Flux 0 or π in the t–J model on a chain with four-rings and five sites per cell

Spin-½ electrons move on an infinite one-dimensional lattice with sites A, B, C, D and E in each cell, and the operators c are projected so that no site is doubly occupied. Each cell's bonds, with the far end's cell offset in brackets, are of three types:
  α: A–C, A–D, B–C, B–D
  β: C–E, D–E
  γ: E–E(1)
Coordination numbers are 2 for A and B, 3 for C and D, and 4 for E.

  H = Σ_bonds [−t T_ij + J(S_i·S_j − (1/4) n_i n_j)],

with T_ij = Σ_σ (c†_iσ c_jσ + h.c.), n_i = n_i↑ + n_i↓ and S_i the spin at i. Here t = 1 and J = 2. In a second model t has the opposite sign on A–D and B–C, in every cell. Which has the lower ground-state energy per site e, at n = 1/10, 1/5, 2/5, 3/5 and 4/5 electrons per site?

Bounds are rounded outwards (lower ones down, upper ones up). Gaps come from the printed numbers.

Only the product of signs around a ring matters. The mean diagonal element of the k-th power of the matrix −t_ij sums closed walks of k steps. For k = 2 to 6 it is 2.8, 0, 18.8, 0 and 138.4 in the first model, and 2.8, 0, 12.4, 0 and 61.6 in the second, so rings of four sites tell them apart.

Lower bounds come from Anderson's argument. In a symmetry-averaged state equivalent terms have equal means, so one cell of H − μ Σ n_i has the same mean as any cluster operator h with the same total coefficient for each type of term. That mean is at least the lowest level of h over all particle numbers. The equivalent sites are A ~ B and C ~ D. In the second model the symmetries may change signs of c, so within a type a hopping on a reversed bond counts with a minus sign. The coefficients are optimized on the sites A0 C0 D0 E0 E1, and then on A0 B0 C0 D0 E0 A1 B1 C1 D1 E1, there with T_ij and S_i·S_j allowed on further pairs, in 2 s a point. Sites are named by position, so B1 is site B of cell 1. Upper bounds are from matrix-product states of bond dimension up to 56. The gap between the two is given relative to the energy that the upper bound gains over uncorrelated sites, filled at random.

For the first model at n = 2/5, with sites numbered from 1 as listed, the coefficients on five sites, at μ = −1.87, round to
  h = −4(T_12 + T_13)/2 − 2(T_24 + T_34)/2 − T_45 + 8(S_1·S_2 + S_1·S_3)/2 + 4(S_2·S_4 + S_3·S_4)/2 + 2 S_4·S_5 − 2(n_1 n_2 + n_1 n_3)/2 − (n_2 n_4 + n_3 n_4)/2 − 0.5 n_4 n_5 + 3.74 n_1 + 3.74(n_2 + n_3)/2 + 1.7 n_4 + 0.17 n_5.
With 0, 1, 2, … electrons the lowest levels are about 0.00, −0.96, −1.906, −1.907, −1.29, −0.54. The proved minimum gives e ≥ [−1.9070 − 1.87 × 2]/5 ≥ −1.130.

For the second, the coefficients on five sites, at μ = −2.19, round to
  h = −2 T_12 + 2 T_13 − T_24 − T_34 − T_45 + 4 S_1·S_2 + 4 S_1·S_3 + 2 S_2·S_4 + 2 S_3·S_4 + 2 S_4·S_5 − n_1 n_2 − n_1 n_3 − 0.5 n_2 n_4 − 0.5 n_3 n_4 − 0.5 n_4 n_5 + 4.38 n_1 + 2.19 n_2 + 2.19 n_3 + 1.49 n_4 + 0.7 n_5.
The levels are about 0.00, −0.31, −0.547, −0.550, −0.32, 1.06. The proved minimum gives e ≥ [−0.5503 − 2.19 × 2]/5 ≥ −0.987. A separate certificate, not shown, has less rounded coefficients, and its own minimum over all particle numbers gives −0.986.

The table's other lower bounds, including all those on 10 sites, come from separate certificates that are not shown. Unless stated otherwise, what follows uses the better lower bound in each row.
n | model | lower bound, 5 sites | lower bound, 10 sites | upper bound | uncorrelated sites | gap
1/10 | first | −0.311 | −0.311 | −0.299 | −0.007 | 4.1%
1/10 | second | −0.274 | −0.274 | −0.255 | −0.007 | 7.7%
1/5 | first | −0.614 | −0.613 | −0.560 | −0.028 | 10%
1/5 | second | −0.532 | −0.530 | −0.469 | −0.028 | 14%
2/5 | first | −1.130 | −1.071 | −1.031 | −0.112 | 4.4%
2/5 | second | −0.986 | −0.969 | −0.889 | −0.112 | 10%
3/5 | first | −1.443 | −1.345 | −1.276 | −0.252 | 6.7%
3/5 | second | −1.402 | −1.385 | −1.279 | −0.252 | 10%
4/5 | first | −1.717 | −1.613 | −1.502 | −0.448 | 11%
4/5 | second | −1.788 | −1.633 | −1.535 | −0.448 | 9.0%

The second energy minus the first lies, at
  n = 1/10: between −0.274 + 0.299 = 0.025 and −0.255 + 0.311 = 0.056, so the first model is lower.
  n = 1/5: between −0.530 + 0.560 = 0.03 and −0.469 + 0.613 = 0.144, so the first model is lower.
  n = 2/5: between −0.969 + 1.031 = 0.062 and −0.889 + 1.071 = 0.182, so the first model is lower.
  n = 3/5: between −1.385 + 1.276 = −0.109 and −1.279 + 1.345 = 0.066, so these bounds do not decide. The trial energies differ by −0.003.
  n = 4/5: between −1.633 + 1.502 = −0.131 and −1.535 + 1.613 = 0.078, so these bounds do not decide. The trial energies differ by −0.033.
The 5-site bounds already decide n = 1/10, 1/5 and 2/5.